Closed-walk bounds for the Γ-matrix Kitaev model on the pendant-spin kagome lattice, K = (1, 1)

Spins 3/2, each with five anticommuting Hermitian matrices Γ that square to 1, sit on the infinite kagome lattice with one extra site hanging from every site. Its 2D cell has six sites (A1 to A3, B1 to B3), and A2(0,1) is A2 shifted by (0,1) cells. Each cell's nine bonds form two symmetry classes:
class 1, K₁ = 1: A1–A2, A1–A2(0,1), A1–A3, A1–A3(−1,1), A2–A3, A2–A3(−1,0) (making a connected net)
class 2, K₂ = 1: A1–B1, A2–B3, A3–B2 (to the pendant sites, making dimers)
A site uses a different Γ for each of its bonds in H = Σ K ΓᵢΓⱼ. Bound the ground-state energy per site, e, without assuming a flux sector.

Bounds are rounded outwards (lower ones down, upper ones up). Gaps come from the printed bounds.

Kitaev's mapping turns H into free Majorana fermions with conserved bond signs uᵢⱼ = −uⱼᵢ = ±1. For the best signs, e = −⟨|ε|⟩/2, averaged over the eigenvalues ε of Mᵢⱼ = iKuᵢⱼ. Row sums show |ε| ≤ 5. The moments μₙ = ⟨εⁿ⟩ count closed walks, and odd loops cancel against their reverses. Let w₁, w₂, w₃, w₄ be the mean product of iu around these loops, from −1 (π flux) to 1:
w₁: A1–A3–A2(1,0)–A1(1,0)–A3(0,1)–A2(0,1), one hexagon a cell
w₂: A1–A2–A3–A2(1,0)–A1(1,0)–A3(0,1)–A1(0,1)–A2(0,1), six octagons a cell
w₃: A1–A2–A3–A1(1,−1)–A2(1,0)–A1(1,0)–A3(0,1)–A2(0,1), six octagons a cell
w₄: A1–A2–A3–A2(1,0)–A1(1,0)–A2(1,1)–A3(0,1)–A2(0,1), three octagons a cell
With ΣK² = 5 at A1 and 1 at B1,
  μ₂ = 3
  μ₄ = 23
  μ₆ = 217 + 2w₁
  μ₈ = 2223 + 64w₁ + 16w₂ + 16w₃ + 8w₄
  μ₁₀ = 23843 + 1340w₁ + 600w₂ + 600w₃ + 300w₄ + 60v
where −1 ≤ v ≤ 1 averages the 18 further loops a cell that 10 steps can trace.

Cauchy–Schwarz gives e ≥ −√μ₂/2 ≥ −0.8661. An even polynomial that touches t = |ε| from above at 1 and 3 uses more:
  171 + 235t² − 23t⁴ + t⁶ − 384t = (t − 1)²(t − 3)²(19 + 8t + t²) ≥ 0.
Averaging gives 384⟨|ε|⟩ ≤ 564 + 2w₁, which is at most 566, at w₁ = 1. So e ≥ −283/384 > −0.7370.

For a trial sector, take u = 1 along each bond as listed, but −1 on A1–A3(−1,1) and A2(0,1)–A3(−1,1), repeated by (1,0) and (1,−2). Then w₁ = 1, w₂ = −1, w₃ = −1 and w₄ = −1, and this sector has μ₄ = 23 and μ₆ = 219. Hölder's inequality gives e ≤ −√(μ₂³/μ₄)/2 ≤ −0.5417, and polynomials under |ε| of degree 8, 12 and 60 give −0.6256, −0.6482 and −0.6913. An uncertified band sum is −0.6914.

Any even polynomial above |ε| on [0, 5] bounds e from below once every loop is given its worst flux. A linear program picks one of each degree, and Sturm's theorem checks it. The last two columns describe the uncertified optimum, and like the gap they use the loop relations.
degree | loop types | e ≥ | with loop relations | relative gap to −0.6913 | touches at t | w₁, w₂, w₃, w₄
2 | 0 | −0.8661 | −0.8661 | 25% | 1.7 | –
4 | 0 | −0.8174 | −0.8174 | 18% | 1.5, 5.0 | –
6 | 1 | −0.7357 | −0.7357 | 6.4% | 1.0, 3.1 | 1
8 | 4 | −0.7305 | −0.7305 | 5.7% | 0.9, 3.1, 5.0 | 1, −1, −1, −1
10 | 8 | −0.7100 | −0.7100 | 2.7% | 0.7, 2.4, 3.4 | 1, −1, 1, −0.02
12 | 25 | −0.7084 | −0.7078 | 2.4% | 0.7, 2.4, 3.4, 5.0 | 0.43, 0.14, 0.43, −0.14
14 | 99 | −0.7027 | −0.7015 | 1.5% | 0.6, 2.0, 3.0, 3.6 | 0.51, 0.36, 0.36, 0.36
The 2000 loop relations at degree 14 are among the linear inequalities that follow when two loops' signs fix that of a third.

The best lower bound is the table's entry for degree 14 with loop relations, from a separate polynomial that isn't printed. So −0.7015 ≤ e ≤ −0.6913. The 0.0102 between the bounds is too wide for this energy argument to fix the sign of w₁, w₂ or w₃. Only w₁, w₂ and w₃ were tested in this way.